Gap of an XYZ ferromagnet at its factorizing field on the tetragonal lattice

Spins ½ sit on the tetragonal lattice (each site has 4 in-plane bonds and 2 interlayer bonds). H sums a term h over the bonds: P + 2Q on in-plane bonds and P + Q on interlayer bonds, where P projects on 2|↑↑⟩ − 3|↓↓⟩ and Q on the singlet. Bound the least nonzero level Δ in the limit of large tori.

All bounds are rounded outwards (lower ones down, upper ones up). The percentage width comes from the printed bounds.

In Pauli matrices, h = 3/4 − (19/26)XX′ − (7/26)YY′ − (1/4)ZZ′ − (5/52)(Z + Z′) on in-plane bonds and h = 1/2 − (25/52)XX′ − (1/52)YY′ − (5/52)(Z + Z′) on interlayer bonds. The two uniform products of |↑⟩ ± (√6/3)|↓⟩ have zero energy, and overlap by 1/5 per site.

Upper bounds. Call one ground state's spin 0 and the orthogonal spin 1. Then h on in-plane bonds gives 01 the energy 19/13 and 11 the energy 1/13, with amplitude −7/13 for 01 ↔ 10 and −√6/13 for 01 ↔ 11; h on interlayer bonds gives 01 the energy 25/26 and 11 the energy 1/13, with amplitude −1/26 for 01 ↔ 10 and −√6/13 for 01 ↔ 11. Waves of a few flips become orthogonal to both ground states on large tori. One flip spread evenly over all sites costs 4 × 12/13 + 2 × 12/13 = 72/13. The normalized uniform waves of one flip, two on in-plane bonds and two on interlayer bonds have the matrix [[72/13,−4√3/13,−2√6/13], [−4√3/13,165/13,0], [−2√6/13,0,178/13]], whose lowest level gives Δ ≤ 5.49. Bloch waves of all configurations within 1, 2 moves of one flip (4, 28 per cell, 0.05 s) give 5.49, 5.48, and 99.0% of the best one's weight is on single flips. Allowing up to 4 moves gains nothing in the first 3 digits.

Lower bounds come from H² ≥ γH. In H², products of disjoint bonds are ≥ 0, and adjacent ones obey {h,h′} ≥ −c(h + h′), with c set by the worse parity sector of three spins:
in-plane then in-plane, on ↓↑↑, ↑↓↑, ↑↑↓, ↓↓↓: h + h′ = [[17,−13,0,−6], [−13,26,−13,0], [0,−13,17,−6], [−6,0,−6,18]]/13, {h,h′} = [[104,−221,205,−132], [−221,338,−221,156], [205,−221,104,−132], [−132,156,−132,162]]/169, c = 101/221
in-plane then interlayer, on ↓↑↑, ↑↓↑, ↑↑↓, ↓↓↓: h + h′ = [[34,−26,0,−12], [−26,39,−13,0], [0,−13,21,−12], [−12,0,−12,36]]/26, {h,h′} = [[208,−273,241,−264], [−273,338,−221,234], [241,−221,104,−186], [−264,234,−186,324]]/338, c = 0.2695 ≤ 0.27
interlayer then interlayer, on ↑↑↑, ↓↓↑, ↓↑↓, ↑↓↓: h + h′ = [[16,−12,0,−12], [−12,31,−13,0], [0,−13,26,−13], [−12,0,−13,31]]/26, {h,h′} = [[128,−252,312,−252], [−252,468,−403,313], [312,−403,338,−403], [−252,313,−403,468]]/676, c = 5/26
Also h ≤ h² ≤ 2h on in-plane bonds and h² = h on interlayer bonds. So the weakest bonds, the in-plane ones, are left with γ = 1 − 6 × 101/221 − 4 × 0.27 ≈ −2.8, which proves nothing.

Knabe's argument squares the star of bonds at each site, which counts each adjacent pair once and each h² twice. The star of 6 has gap ≥ 0.952. Then the weakest bonds, the in-plane ones, are left with γ = 0.952 + 0.952 − 2 ≈ −0.096, which proves nothing.
The squares of bonds have gap ≥ 1.507 (a root of 169x⁴ − 2028x³ + 8400x² − 14447x + 8764) or ≥ 1.564 (a root of 169x³ − 1859x² + 5696x − 5008). Square each instead, correct the count of h², and pay c for the adjacent pairs left over. Then the weakest bonds, the in-plane ones, are left with γ = 2 × 1.507 + 2 × 1.564 − 6 − 2 × 101/221 ≈ −0.77, which proves nothing.

A semidefinite program instead splits H² − γH, sharing out its nearby products and each P and Q among clusters so that every cluster's operator is ≥ 0:
clusters added | shapes so far | unknown weights | Δ ≥ | seconds
three connected sites | 4 | 10 | fails (≈ −1.8) | 0.03
a site with its neighbours and all their mutual bonds | 5 | 18 | 0.903 | 0.2
loops of 4 sites | 7 | 29 | 3.03 | 0.2
all connected sets of 4 | 21 | 125 | 3.10 | 0.4
all connected sets of 5 | 80 | 839 | 4.22 | 3
two loops with a common bond, up to 7 sites | 85 | 918 | 5.29 | 3
Without the products of disjoint bonds, the last row would give 0.905.

So 5.29 ≤ Δ ≤ 5.48, a width of 3.5% of the upper bound.